TM gap above band 3 of a hexagonal photonic crystal of round rods, with plane group p31m

Light in the plane of an infinite crystal obeys −∇²E = (2πν)² εE, for the field perpendicular to the plane, where ν is 1 over the vacuum wavelength. The cell is spanned by two unit vectors 120° apart. With centres in fractional coordinates, ε = 4 in discs of radius 0.13 centred at (0, 0.65), (0.35, 0.35) and (0.65, 0); and ε = 1 elsewhere. Bound max ν₃(k) and min ν₄(k) over the Brillouin zone.

Bounds, including that on |k|, are rounded outwards (lower ones down, upper ones up). So are the percentages that bound gap/midgap, which come from the printed bounds on ν.

Wave vectors are listed in the reciprocal basis, so exp(2πi G·r) is periodic for integers G = (h, j), and |G|² = (4/3)[h² + hj + j²]. The discs fill f = 3×π×0.13²/(√3/2) ≈ 0.1839 of the cell. So ε has mean 1.552 and Fourier coefficients 3 × f F S, where F = 2J₁(x)/x at x = 2π|G| × radius, and S is the mean of exp(−2πi G·r) over the centres. These are the first few, with each entry calculated from unrounded values:

G | G² | x | F | S | coefficient
(1, 0) | 4/3 | 0.94 | 0.893 | −0.059 | −0.029
(1, 1) | 4 | 1.63 | 0.702 | −0.495 + 0.856i | −0.192 + 0.331i
(2, 0) | 16/3 | 1.89 | 0.616 | 0.127 | 0.043
(2, 1) | 28/3 | 2.50 | 0.399 | 0.018 − 0.150i | 0.004 − 0.033i
(3, 0) | 12 | 2.83 | 0.283 | 0.967 | 0.151
(2, 2) | 16 | 3.27 | 0.143 | −0.476 − 0.830i | −0.038 − 0.066i
(3, 1) | 52/3 | 3.40 | 0.105 | −0.149 + 0.177i | −0.009 + 0.010i

Write [g] for a function's matrix in the kept plane waves. Ritz's method, with [ε], gives upper bounds. By Cauchy–Schwarz, multiplication by a positive g is at least the operator that is [1/g]⁻¹ on those waves and 0 on the rest. Apply that to g = c − ε, with a constant c > 4. The omitted waves then decouple and see ε = c. So replacing [ε] by c − [1/g]⁻¹ gives lower bounds, so long as each omitted wave has |k + G|² ≥ cν².

Symmetry and time reversal leave 1/12 of the zone, a triangle with corners Γ = (0, 0), M = (1/2, 0) and K = (1/3, 1/3). There |k| ≤ 0.6667, so c = (least omitted |G| − 0.6667)²/1.1², rounded down, serves up to ν = 1.1. Where a coarse search puts the edges:

waves | next G² | c | ν₃ at Γ | ν₄ at M | time
13 | 16/3 | 2.23 | ≤ 0.758, no lower bound | ≤ 0.926, no lower bound | 4 ms
43 | 52/3 | 10.1 | [0.721, 0.733] | [0.896, 0.914] | 13 ms
121 | 48 | 32.4 | [0.7295, 0.7314] | [0.9087, 0.9106] | 59 ms
349 | 388/3 | 94.7 | [0.73080, 0.73113] | [0.90994, 0.91031] | 0.9 s

With 349 waves, the symmetry points and corners have:

k | vacuum ν² | ν₃ | ν₄
Γ | 0, 4/3 (×6) | [0.730, 0.732] | [1.034, 1.035]
M | 1/3 (×2), 1 (×2) | [0.682, 0.683] | [0.909, 0.911]
K | 4/9 (×3), 16/9 (×3) | [0.527, 0.528] | [1.025, 1.026]

The quadratic form is convex in k. So on a triangle, the top Ritz value in the centre's three lowest states is greatest at a corner, and bounds ν₃ from above. Five triangles give ν₃ ≤ 0.7429:

corners | its ν there
Γ, (1/8, 0), (1/12, 1/12) | 0.7429, 0.7227, 0.7181
(1/12, 1/12), (1/4, 0), (1/6, 1/6) | 0.7220, 0.7142, 0.6697
(1/8, 0), (1/4, 0), (1/12, 1/12) | 0.7228, 0.7055, 0.7175
(1/6, 1/6), M, K | 0.6731, 0.7236, 0.5432
(1/4, 0), M, (1/6, 1/6) | 0.7106, 0.6915, 0.6765

For ν₄, take the lower-bound form, replace it by its tangent in k at the centre, and add a large penalty, of rank three, on its own three lowest states there. The least eigenvalue is then at most ν₄², and concave in k, so it's least at a corner. Five triangles give ν₄ ≥ 0.8870:

corners | its ν there
Γ, (1/4, 0), (1/6, 1/6) | 0.9936, 0.9364, 0.9535
(1/6, 1/6), (1/3, 1/12), K | 0.9637, 0.9182, 1.0084
(1/4, 0), M, (1/6, 1/6) | 0.9348, 0.8870, 0.9580
(1/3, 1/12), (5/12, 1/6), K | 0.9139, 0.9554, 1.0157
(1/3, 1/12), M, (5/12, 1/6) | 0.9280, 0.8944, 0.9459

Now bisect the worst cell repeatedly, each half keeping its parent's bound if that is better.

triangles | max ν₃ ≤ | min ν₄ ≥ | gap/midgap ≥ | time
1 + 1 | 0.8484 | 0.8716 | 2.6% | 0.4 s
5 + 5 | 0.7429 | 0.8870 | 17.6% | 2.5 s
20 + 20 | 0.7312 | 0.9096 | 21.7% | 9.1 s
20 + 80 | 0.7312 | 0.9099 | 21.7% | 33 s

So 0.7312 < ν < 0.9099 has no TM mode. Conversely ν₃ ≥ 0.7308 at Γ and ν₄ ≤ 0.91031 at M, which encloses both edges and limits the ratio to 21.9%. Before rounding, the cutoff's uncertainty in those two levels makes up nearly all of the enclosures' combined width. Those two Ritz states hold 83% and 27% of their electric energy where ε = 4.

TE modes fill this gap: band 3 runs from below 0.596 at K to above 0.991 at Γ.

With 151 waves and other sizes:

radius | max ν₃ | min ν₄
0.115 | [0.766, 0.769] | [0.939, 0.942]
0.125 | [0.740, 0.744] | [0.919, 0.922]
0.135 | [0.718, 0.721] | [0.896, 0.899]
0.145 | [0.698, 0.701] | [0.871, 0.874]

Raising ε anywhere lowers every frequency, so 0.769 < ν < 0.871 stays free of TM modes even if each radius errs independently by up to 0.015.